LiH³⁺ at a bond length of 0.8: bounding the mean of (2z² − x² − y²)/2 from both sides by a moment bootstrap

An electron moves around two fixed nuclei on the z axis: A, of charge 3, at z = −0.4, and B, of charge 1, at z = 0.4. Its distances are a from A and b from B. E is the ground-state energy. In atomic units, without the constant Coulomb energy between A and B,
  H = −∇²/2 + V, with V = −3/a − 1/b.
Take it as known from a trial state that E ≤ −5.77043. The trial state's other means are not bounds, however. The task is to bound the mean of (2z² − x² − y²)/2 in the exact state, without a basis set.

Use the prolate spheroidal coordinates λ = 5(a + b)/4 and μ = 5(a − b)/4, and let p = λ² − μ², so that λ ≥ 1, −1 ≤ μ ≤ 1 and V = 5μ/p − 10λ/p. The lowest state is unique and has no nodes, so it is a function of λ and μ. With Δ = ∇²,
  |∇λ|² = 25(λ² − 1)/(4p), |∇μ|² = 25(1 − μ²)/(4p), ∇λ·∇μ = 0, Δλ = 25λ/(2p), Δμ = −25μ/(2p).
The quantity to bound is the mean of O = 2/25 − 2λ²/25 − 2μ²/25 + 6λ²μ²/25. In the trial state, which comes from a large variational calculation, this mean is about 0.127 (computed).

Let ψ be the lowest state, ⟨X⟩ the mean of X with weight |ψ|², and g = ∇ ln ψ. For any function f, ⟨f(H − E)⟩ = 0, which after integrating by parts reads
  ⟨f|g|²/2 + f(V − E) − Δf/4⟩ = 0.
For any vector field Y, integrating by parts gives
  ⟨Y·g + div Y/2⟩ = 0,
where div(h∇v) = ∇h·∇v + hΔv. Here Y and ∇f must stay bounded near the charges, have no jumps, and grow at most like a power, so that no boundary term is left. The bootstrap keeps a few of these identities, forgets that they come from a wave function, and allows any probability distribution of the configuration and of g that satisfies them. The bound is the most extreme mean of any allowed distribution. An identity that this distribution already satisfies can't improve it alone. One that it violates may not either, if other distributions tie with it. To prove a bound, add the identities with multipliers, so that f and Y become sums. Completing the square in g gives
  ⟨f(V − E) − Δf/4 + div Y/2 − |Y|²/(2f)⟩ ≤ 0, provided that f ≥ 0.
As f ≥ 0, this stays true with E raised to −5.77043. Call the function in these brackets U. Then if O + U ≥ C everywhere, ⟨O⟩ ≥ C, and if O − U ≤ C everywhere, ⟨O⟩ ≤ C. “Proved” means that this was verified rigorously for all configurations by Bernstein subdivision. Proved bounds are rounded outwards. Limits are for ε → 0⁺, and a vanishing probability can still add to a mean that is large there. The distributions are rounded, so they meet even the kept identities only to within about 3% of their terms.

Each round scans a list of 26 simple identities (27 for the upper bound) for single additions, taking each f with its matching Y. It also looks for groups, by adding all the identities up to some degree and, if they gain, dropping the least useful in turn. It sets aside additions that gain too little, are numerically doubtful, or would bring more than 6 new identities or 14 in all. Of the rest it keeps the one with the largest estimate of ln(old gap/new gap)/(n + 1), even if another has a better bound. Here n is the number of identities added, and the gap is to the trial state's mean of O. Any other additions shown are picked afterwards, and only if their bounds are worse and don't nearly tie. The tests on the distributions also come afterwards, and play no part in the choice.

First the lower bound. Start with (1) and (2):
  (1) f = 1: ⟨|g|²⟩/2 + 5⟨μ/p⟩ − 10⟨λ/p⟩ − E = 0.
  (2) Y = ∇λ: ⟨∇λ·g⟩ + 25⟨λ/p⟩/4 = 0.
No bound is found with these alone, so the search first adds (3) and (4):
  (3) f = λ³: ⟨λ³|g|²⟩/2 + 75⟨λ/p⟩/8 − 75⟨λ³/p⟩/4 − 10⟨λ⁴/p⟩ + 5⟨λ³μ/p⟩ − E⟨λ³⟩ = 0.
  (4) Y = λ³∇λ: ⟨λ³∇λ·g⟩ + 125⟨λ⁴/p⟩/8 − 75⟨λ²/p⟩/8 = 0.
With f = 0.009λ³ − 0.004 and Y = (0.02 + 0.01λ³)∇λ, ⟨O⟩ ≥ −0.25 is proved.

Round 1. Some of the candidate identities:
  (5) Y = μ∇μ: ⟨μ∇μ·g⟩ + 25⟨1/p⟩/8 − 75⟨μ²/p⟩/8 = 0.
  (6) Y = μ∇λ: ⟨μ∇λ·g⟩ + 25⟨λμ/p⟩/4 = 0.
  (7) Y = λμ²∇λ: ⟨λμ²∇λ·g⟩ + 75⟨λ²μ²/p⟩/8 − 25⟨μ²/p⟩/8 = 0.
Adding identities to those kept so far would give (computed):
  (5): ⟨O⟩ ≥ −0.15
  (6): ⟨O⟩ ≥ −0.22
  (7): ⟨O⟩ ≥ −0.11
Keep (7). With f = 0.003 + 0.009λ³ and Y = (−0.008 + 0.012λ³ + 0.04λμ²)∇λ, ⟨O⟩ ≥ −0.12 is proved.

Round 2. Some of the candidate identities:
  (8) Y = ∇μ: ⟨∇μ·g⟩ − 25⟨μ/p⟩/4 = 0.
  (9) f = μ: ⟨μ|g|²⟩/2 + 25⟨μ/p⟩/8 − 10⟨λμ/p⟩ + 5⟨μ²/p⟩ − E⟨μ⟩ = 0.
Adding identities to those kept so far would give (computed):
  (5) and (8): ⟨O⟩ ≥ 0.018
  (6) and (9): ⟨O⟩ ≥ −0.106
  (5): ⟨O⟩ ≥ −0.099
  (8): ⟨O⟩ ≥ −0.035
Keep (5) and (8). With f = 0.4467 + 0.007λ³ and Y = (0.545 + 0.009λ³ + 0.09λμ²)∇λ + (0.37 − 0.1μ)∇μ, ⟨O⟩ ≥ 0.013 is proved.
The allowed distribution with the smallest ⟨O⟩ is about this one (computed), which no wave function has:
  probability 0.582 at λ = 1.76, μ = −0.29 (0.59 from A), with g = −1.25∇λ − 0.823∇μ
  probability 0.21 at λ = 1.85, μ = −1 (on the axis, 0.34 from A), with g = −1.57∇λ − 0.957∇μ
  probability 0.16 at λ = 1, μ = −0.7 (between A and B, 0.12 from A), with g = −1.32∇λ − 0.97∇μ
  probability 0.048 at λ = 3.7, μ = −0.1 (1.4 from A), with g = −1.25∇λ − 0.474∇μ
  probability 0.13ε at λ = 1 + ε, μ = 1 (at B), with g = −1.42∇λ − 0.595∇μ

Round 3. Some of the candidate identities, tested on this distribution with E = −5.77043:
  (9) as above.
    Here the left side is −2.65 − 0.93 + 4.15 + 1.61 − 2.86 ≈ −0.68.
  (10) f = μ²: ⟨μ²|g|²⟩/2 − 25⟨1/p⟩/8 + 75⟨μ²/p⟩/8 − 10⟨λμ²/p⟩ + 5⟨μ³/p⟩ − E⟨μ²⟩ = 0.
    Here the left side is 2.05 − 2.07 + 3.02 − 4.08 − 0.67 + 1.95 ≈ 0.20.
  (11) f = λμ²: ⟨λμ²|g|²⟩/2 − 25⟨λ/p⟩/8 + 25⟨λμ²/p⟩/4 − 10⟨λ²μ²/p⟩ + 5⟨λμ³/p⟩ − E⟨λμ²⟩ = 0.
    Here the left side is 3.58 − 2.79 + 2.55 − 5.66 − 1.06 + 3.20 ≈ −0.18.
  (6) as above.
    Here the left side is 3.01 − 2.59 ≈ 0.42.
  (12) Y = λμ²∇μ: ⟨λμ²∇μ·g⟩ + 25⟨λμ/p⟩/4 − 25⟨λμ³/p⟩/2 = 0.
    Here the left side is −0.61 − 2.59 + 2.64 ≈ −0.56.
Adding identities to those kept so far would give (computed):
  (6) and (9): ⟨O⟩ ≥ 0.029
  (9), (10), (11) and (12): ⟨O⟩ ≥ 0.101
  (6): ⟨O⟩ ≥ 0.021
Keep (9), (10), (11) and (12). Leaving one of them out would give, for example (computed):
  (9), (10) and (11) alone: ⟨O⟩ ≥ 0.025
  (9), (10) and (12) alone: ⟨O⟩ ≥ 0.028
With f = 0.8077 + 0.017μ + 0.19μ² + 0.00642λ³ − 0.24λμ² and Y = (1.0293 + 0.0081λ³ − 0.1774λμ²)∇λ + (0.732 − 0.29μ − 0.14λμ²)∇μ, ⟨O⟩ ≥ 0.099 is proved.
One more round was tried, but did not end in a better proved bound.

Now the upper bound. Start with (1) and (2).
No bound is found with these alone, so the search first adds (3) and (4).
With f = 0.014λ³ − 0.01 and Y = (0.02 + 0.013λ³)∇λ, ⟨O⟩ ≤ 1.03 is proved.

Round 1. Some of the candidate identities:
  (13) Y = λ²μ∇μ: ⟨λ²μ∇μ·g⟩ + 25⟨λ²/p⟩/8 − 75⟨λ²μ²/p⟩/8 = 0.
  (14) f = λ: ⟨λ|g|²⟩/2 − 25⟨λ/p⟩/8 − 10⟨λ²/p⟩ + 5⟨λμ/p⟩ − E⟨λ⟩ = 0.
  (15) Y = λ∇λ: ⟨λ∇λ·g⟩ + 75⟨λ²/p⟩/8 − 25⟨1/p⟩/8 = 0.
Adding identities to those kept so far would give (computed):
  (13): ⟨O⟩ ≤ 0.44
  (14) and (15): ⟨O⟩ ≤ 0.82
  (8): ⟨O⟩ ≤ 1.00
Keep (13). With f = 0.05 + 0.0105λ³ and Y = (0.08 + 0.01λ³)∇λ − 0.09λ²μ∇μ, ⟨O⟩ ≤ 0.46 is proved.
The allowed distribution with the largest ⟨O⟩ is about this one (computed), which no wave function has:
  probability 0.738 at λ = 1.38, μ = −0.71 (0.27 from A), with g = −1.37∇λ − 1.57∇μ
  probability 0.23 at λ = 3.08, μ = −1 (on the axis, 0.83 from A), with g = −1.04∇λ − 2.39∇μ
  probability 0.032 at λ = 1, μ = −0.8 (between A and B, 0.080 from A), with g = −1.49∇λ − 1.19∇μ

Round 2. Some of the candidate identities, tested on this distribution with E = −5.77043:
  (7) as above.
    Here the left side is −7.44 + 7.69 − 1.09 ≈ −0.84.
  (11) as above.
    Here the left side is 5.83 − 2.81 + 3.17 − 8.20 − 1.95 + 7.17 ≈ 3.21.
  (8) as above.
    Here the left side is −2.80 + 2.95 ≈ 0.15.
  (9) as above.
    Here the left side is −4.30 − 1.48 + 6.71 + 1.75 − 4.50 ≈ −1.82.
  (6) as above.
    Here the left side is 4.39 − 4.19 ≈ 0.20.
Adding identities to those kept so far would give (computed):
  (7): ⟨O⟩ ≤ 0.42
  (7) and (11): ⟨O⟩ ≤ 0.33
  (8): ⟨O⟩ ≤ 0.41
  (6) and (9): ⟨O⟩ ≤ 0.40
Keep (7) and (11). With f = −0.005 + 0.0107λ³ + 0.036λμ² and Y = (0.04 + 0.014λ³ − 0.005λμ²)∇λ − 0.05λ²μ∇μ, ⟨O⟩ ≤ 0.331 is proved.
The allowed distribution with the largest ⟨O⟩ is about this one (computed), which no wave function has:
  probability 0.8 at λ = 1.37, μ = −0.54 (0.33 from A), with g = −2.01∇λ − 1.37∇μ
  probability 0.2 at λ = 3.05, μ = −1 (on the axis, 0.82 from A), with g = −1.03∇λ − 1.14∇μ
  probability 0.65ε at λ = 1, μ = ε − 1 (at A), with g = −1.18∇λ − 1.2∇μ

Round 3. Some of the candidate identities, tested on this distribution with E = −5.77043:
  (8) as above.
    Here the left side is −3.06 + 3.88 ≈ 0.82.
  (9) as above.
    Here the left side is −4.81 − 1.94 + 7.72 + 2.48 − 3.65 ≈ −0.20.
  (6) as above.
    Here the left side is 4.29 − 4.82 ≈ −0.53.
  (5) as above.
    Here the left side is 1.65 + 2.67 − 4.65 ≈ −0.33.
  (15) as above.
    Here the left side is −11.5 + 14.0 − 2.7 ≈ −0.2.
  (14) as above.
    Here the left side is 12.5 − 3.4 − 15.0 − 3.9 + 9.8 ≈ 0.0.
  (16) Y = λ∇μ: ⟨λ∇μ·g⟩ − 25⟨λμ/p⟩/4 = 0.
    Here the left side is −4.19 + 4.82 ≈ 0.63.
Adding identities to those kept so far would give (computed):
  (5), (6), (8), (9) and (15): ⟨O⟩ ≤ 0.195
  (14) and (15): ⟨O⟩ ≤ 0.323
  (16): ⟨O⟩ ≤ 0.301
  (8): ⟨O⟩ ≤ 0.284
Keep (5), (6), (8), (9) and (15). Leaving one of them out would give, for example (computed):
  (5), (6), (8) and (9) alone: ⟨O⟩ ≤ 0.260
  (6), (8), (9) and (15) alone: ⟨O⟩ ≤ 0.260
With f = 0.5917 − 0.23μ + 0.0091λ³ + 0.047λμ² and Y = (0.739 + 0.09λ − 0.27μ + 0.01λ³ − 0.044λμ²)∇λ + (0.5 − 0.4μ − 0.02λ²μ)∇μ, ⟨O⟩ ≤ 0.197 is proved.
The allowed distribution with the largest ⟨O⟩ is about this one (computed), which no wave function has:
  probability 0.443 at λ = 1.26, μ = −0.66 (0.24 from A), with g = −1.3∇λ − 0.997∇μ
  probability 0.36 at λ = 1.85, μ = −0.04 (0.72 from A), with g = −1.49∇λ − 0.788∇μ
  probability 0.14 at λ = 3.1, μ = −1 (on the axis, 0.84 from A), with g = −1.17∇λ − 0.882∇μ
  probability 0.043 at λ = 1.24, μ = −1 (on the axis, 0.096 from A), with g = −1.21∇λ − 1.04∇μ
  probability 0.014 at λ = 1, μ = 0.87 (between A and B, 0.052 from B), with g = −1.31∇λ − 0.31∇μ

Round 4. Some of the candidate identities, tested on this distribution with E = −5.77043:
  (17) Y = μ²∇λ: ⟨μ²∇λ·g⟩ + 25⟨λμ²/p⟩/4 = 0.
    Here the left side is −2.15 + 2.53 ≈ 0.38.
  (16) as above.
    Here the left side is −2.69 + 2.67 ≈ −0.02.
  (18) Y = μ²∇μ: ⟨μ²∇μ·g⟩ + 25⟨μ/p⟩/4 − 25⟨μ³/p⟩/2 = 0.
    Here the left side is −0.61 − 1.90 + 2.11 ≈ −0.40.
  (10) as above.
    Here the left side is 1.62 − 2.01 + 2.88 − 4.05 − 0.84 + 2.23 ≈ −0.17.
  (14) as above.
    Here the left side is 8.1 − 2.8 − 13.1 − 2.1 + 10.0 ≈ 0.1.
Adding identities to those kept so far would give (computed):
  (17): ⟨O⟩ ≤ 0.182
  (16): no gain (meaning under about 1% of what is left to gain)
  (14): no gain
  (10) and (18): ⟨O⟩ ≤ 0.172
Keep (10) and (18). Leaving one of them out would give, for example (computed):
  (18) alone: ⟨O⟩ ≤ 0.180
  (10) alone: ⟨O⟩ ≤ 0.180
With f = 0.6443 − 0.125μ − 0.13μ² + 0.00721λ³ + 0.1λμ² and Y = (0.7577 + 0.1λ − 0.12μ + 0.0086λ³ − 0.02λμ²)∇λ + (0.6 − 0.3μ − 0.09μ² − 0.056λ²μ)∇μ, ⟨O⟩ ≤ 0.174 is proved.

Together, 0.099 ≤ ⟨O⟩ ≤ 0.174.